Free energy of the Ising antiferromagnet in a field on a two-dimensional net with coordination 5, 7 and 8

The infinite net has sites A, B and C in each cell (x,y). The bonds are A–A(0,1), A–B, A–B(1,0), A–B(1,−1), A–C, A–C(0,−1), B–B(0,1), B–C, B–C(−1,0), B–C(0,−1) and their translates, where a bare letter means cell 0. Each site has a spin + or −, and δᵢⱼ is 1 for equal spins and 0 otherwise, while uᵢ is 1 for + and 0 for −. The Boltzmann weight has a factor (2/3)^δᵢⱼ for each bond and 2^uᵢ for each site. Up to a shift of the energy's zero, that is H = −ΣJσᵢσⱼ − hΣσᵢ with βJ = −0.203 and βh = 0.347. Z sums these weights on a box of N sites with free boundaries. Bound p = lim (ln Z)/N, which is −βf per site.

Bounds are rounded outwards (lower ones down, upper ones up). Gaps and percentages come from the printed numbers.

Give the states +, − independent probabilities (4/7, 3/7) on A; (5/9, 4/9) on B; (3/5, 2/5) on C. By Gibbs–Bogoliubov, p is at least any state's entropy plus its mean log weight, here 0.6810 + 1.7007 ln(2/3) + 0.5757 ln 2, so p ≥ 0.3904.

Order the sites by y, then x, then letter, and write the weight as a product of one factor W per site, which depends on that site and on a few earlier ones, its shield. Summing over the last site turns its W into a number R(shield), and so on backwards, so each site multiplies Z by between min R and max R. Moving a positive factor from some sites in one W to their translates in another leaves p unchanged, and can make R more even. Each site is numbered 0, and its shield 1, 2, … is the first k of its list, but always includes those before the semicolon, with which it interacts.
A: B(1,−1), C(0,−1), A(0,−1); C(1,−1), C(−1,0), A(−1,0), B(0,−1), B(2,−1), A(1,−1), C(2,−1)
B: A, C(−1,0), A(−1,0), C(0,−1), B(0,−1); B(−1,0), C(1,−1), B(1,−1), C(−2,0), B(2,−1)
C: B, A; C(1,−1), B(1,−1), C(−1,0), B(2,−1), A(−1,0), A(1,−1), C(2,−1), B(−1,0)

With nothing moved, only the sites that interact with site 0 matter.
A: W = (2/3)^(δ₀₁ + δ₀₂ + δ₀₃) · 2^u₀, so R(+++) = 16/27 + 1 = 43/27, R(++−) = R(+−+) = R(−++) = 8/9 + 2/3 = 14/9, R(+−−) = R(−+−) = R(−−+) = 4/3 + 4/9 = 16/9, R(−−−) = 2 + 8/27 = 62/27.
B: W = (2/3)^(δ₀₁ + δ₀₂ + δ₀₃ + δ₀₄ + δ₀₅) · 2^u₀. The 32 sums run from R(+++−−) = 16/27 + 4/9 = 28/27 to R(−−−−−) = 2 + 32/243 = 518/243.
C: W = (2/3)^(δ₀₁ + δ₀₂) · 2^u₀, so R(++) = 8/9 + 1 = 17/9, R(+−) = R(−+) = 4/3 + 2/3 = 2, R(−−) = 2 + 4/9 = 22/9.
Hence 14/9 × 28/27 × 17/9 ≤ e^(3p) ≤ 62/27 × 518/243 × 22/9, and 0.371 ≤ p ≤ 0.828.

At k = 2, move factors from 1,3 of A to 0,3 of B; 1,4 of B to 0,2 of A; 1,2 of C to 0,1 of B; 3 of A to 0 of A; 5 of B to 0 of B; 2 of C to 0 of A and 1 of C to 0 of B.
A: W = (2/3)^(δ₀₁ + δ₀₂ + δ₀₃) · 2^u₀ · (8/9)^(u₀ − u₃ + δ₁₃) · (6/5)^δ₀₂ · (7/8)^u₀, so R(+++) = 629/405, R(++−) = 202/135, R(+−+) = 56/81 + 4/5 = 604/405, R(+−−) = 212/135, R(−++) = 101/60, R(−+−) = 608/405, R(−−+) = 7/6 + 3/5 = 53/30, R(−−−) = 688/405.
B: W = (2/3)^(δ₀₁ + δ₀₂ + δ₀₃ + δ₀₄ + δ₀₅) · 2^u₀ · (9/8)^δ₀₃ · (5/6)^δ₁₄ · (12/11)^δ₀₁ · (4/5)^(u₀ − u₅) · (7/8)^u₀. The 32 sums run from R(++−+−) = 0.3771 + 0.4167 = 0.7938 to R(−−−−−) = 1.1667 + 0.1347 ≈ 1.301.
C: W = (2/3)^(δ₀₁ + δ₀₂) · 2^u₀ · (11/12)^δ₁₂ · (8/7)^(u₁ + u₂), so R(++) = 1.0642 + 1.1973 ≈ 2.262, R(+−) = R(−+) = 1.524 + 0.762 = 2.286, R(−−) = 1.8333 + 0.4074 ≈ 2.241.
Hence, rounding outwards, 604/405 × 0.7937 × 2.240 ≤ e^(3p) ≤ 53/30 × 1.302 × 2.286, and 0.325 ≤ p ≤ 0.554.

Next, arbitrary moved factors are optimized for each side separately, the lower one by a local search. The upper bound is then the Markov entropy decomposition, which replaces the entropy per site by that of a site given its shield. Gaps are relative to Δ = p − 0.3639, the gain over uniformly random states, which is 0.0771 at the midpoint of the best bounds.
k | shield states | p ≥ | p ≤ | gap/Δ | time
2 | 44 | 0.421 | 0.476 | 71% | 0.1 s
3 | 48 | 0.421 | 0.476 | 71% | 0.2 s
4 | 64 | 0.425 | 0.457 | 42% | 0.2 s
5 | 96 | 0.427 | 0.455 | 36% | 0.2 s
6 | 192 | 0.428 | 0.454 | 34% | 0.2 s
7 | 384 | 0.4374 | 0.4443 | 8.9% | 0.4 s
8 | 768 | 0.4388 | 0.4429 | 5.3% | 0.8 s
9 | 1,536 | 0.4400 | 0.4419 | 2.5% | 3 s
10 | 3,072 | 0.4403 | 0.4416 | 1.7% | 8 s

Adding B(0,−1) for A, C(1,−1) for B and A(−1,0) for C at k = 7 divides the gap by 3.8, while adding C(1,−1) for C at k = 3 doesn't change it to the digits shown. The Bethe approximation, 0.4555, lies 18% of Δ above the best upper bound. At k = 7, the upper bound is 0.828 with nothing moved, 0.6108 with one-site factors, 0.4459 with pairs, 0.4449 with triples, 0.4444 with four-site factors and 0.4443 with all.

The local distribution that attains the k = 10 upper bound has, uncertified, ⟨δᵢⱼ⟩ = 0.440 and ⟨uᵢ⟩ = 0.571, against 0.510 and 0.576 in the product state. With the weight 2^(uᵢ) changed to w^(uᵢ), w = 20/11 gives p ≤ 0.3877 and w = 11/5 gives p ≤ 0.4964. As p is convex in ln w, with slope ⟨uᵢ⟩, chords to p ≥ 0.4403 prove 0.551 ≤ ⟨uᵢ⟩ ≤ 0.589, averaged over sites.